Hydrogen in a hard sphere with a field gradient

In atomic units and without spin, H = ½p² − 1/r + 0.007(2z² − x² − y²) in the continuum ball r < 6, with ψ = 0 at its wall. Enclose E, the lowest level with L_z = 2 and odd parity in z. Levels are counted within that sector.

Bounds are rounded outwards (lower ones and floors down, upper ones up). Gaps come from the printed numbers.

Split off U = 0.007(2z² − x² − y²), which is at least −0.252 in the ball. The rest separates, and local energies bound its first levels:
level | orbital | at least | with U = −0.252
1 | 4f | 0.4215 | 0.1695
2 | 6h | 0.9829 | 0.7309
3 | 5f | 1.1933 | 0.9413
4 | 8k | 1.6669 | 1.4149

Try f = r³(6 − r)Y(3, 2), where Y(ℓ, m) are normalized spherical harmonics with Condon–Shortley signs.
  (2z² − x² − y²)Y(3, 2) = r²[(2√11/11)Y(5, 2)], and ⟨r²⟩ = 270/13.
With ⟨½p²⟩ = 55/72 and ⟨1/r⟩ = 11/48, E ≤ 55/72 − 11/48 ≤ 0.5348, and the variance is 0.3226. Temple's bound E ≥ ⟨H⟩ − variance/(ρ − ⟨H⟩) needs a floor ρ under level 2 but above ⟨H⟩, and 0.7309 is one.

To raise it, replace U by sU − 0.252(1 − s), so that every level rises with s. A floor ρ for one level then stays valid at larger s. There, each negative root of (H − ρ)v = μ(H − ρ)²v in a basis gives a floor ρ + 1/μ for one of the levels below (Lehmann). With 56 polynomials, and each s chosen beforehand from their Ritz values:
s | floor used | new floors, from level 1 | seconds, given the matrices
1 | 1.4149 for level 4 | 0.4122, 1.0120, 1.1982 | 0.002
With ρ = 1.0120 as the floor for level 2, the single function f gives about 0.53472 − 0.3226/0.4773, so E ≥ −0.15. Four orthogonal functions, each normalized, do better:
function | row of H | row of H² | coefficient
r³(6 − r)Y(3, 2) | 0.53472, 0.36140, 0.09151, 0 | 0.608573, 1.533942, 0.189040, 0.110971 | 100
r³(6 − r)(r − 9/2)Y(3, 2) | 0.36140, 1.59491, 0.04762, 0.07213 | 1.533942, 5.826805, 0.238766, 0.442223 | −25
r⁵(6 − r)Y(5, 2) | 0.09151, 0.04762, 1.30188, 0.72666 | 0.189040, 0.238766, 3.091192, 6.281624 | −11
r⁵(6 − r)(r − 39/8)Y(5, 2) | 0, 0.07213, 0.72666, 3.01136 | 0.110971, 0.442223, 6.281624, 21.289116 | 3
That mixture has ⟨H⟩ ≈ 4487.73841/10755 ≈ 0.41727, ⟨H²⟩ ≈ 1924.504667/10755 ≈ 0.178940 and variance 0.00483, so 0.4091 ≤ E ≤ 0.4173.

Lehmann's lower bound is Temple's for the best mixture. Here it and Ritz's upper bound use polynomials in r, x, y and z that vanish at the wall, and Δ ≈ 0.600 is the distance to level 2.
degree | functions | Lehmann from 0.7309 | Lehmann from 1.0120 | Ritz | gap/Δ | seconds, given the matrices
4 | 1 | −1.2 | −0.15 | 0.54 | 1.2 | 0.003
5 | 2 | 0.391 | 0.407 | 0.424 | 0.028 | 0.003
6 | 4 | 0.404 | 0.4119 | 0.4157 | 0.0063 | 0.003
7 | 6 | 0.4109 | 0.41214 | 0.41244 | 5.0e-4 | 0.003
8 | 9 | 0.41196 | 0.412230 | 0.412276 | 7.7e-5 | 0.003
10 | 16 | 0.4122319 | 0.41223396 | 0.41223439 | 7.2e-7 | 0.003

The best function has ⟨2z² − x² − y²⟩ ≈ −2.56 (f has 0), and its largest weights are 0.9848 on Y(3, 2), 0.0151 on Y(5, 2), 8.5e-5 on Y(7, 2) and 2.4e-7 on Y(9, 2) (uncertified).

Scaling the applied field:
factor | steps in s | level 2's floor before | after | lower | upper
0.1 | 0 | 0.9577 | 0.9577 | 0.421410 | 0.421411
0.3 | 1 | 0.9073 | 0.9945 | 0.420631 | 0.420632
0.7 | 1 | 0.8065 | 1.0062 | 0.416868 | 0.416869
1 | 1 | 0.7309 | 1.0120 | 0.412233 | 0.412235
1.3 | 1 | 0.6553 | 1.0154 | 0.406149 | 0.406150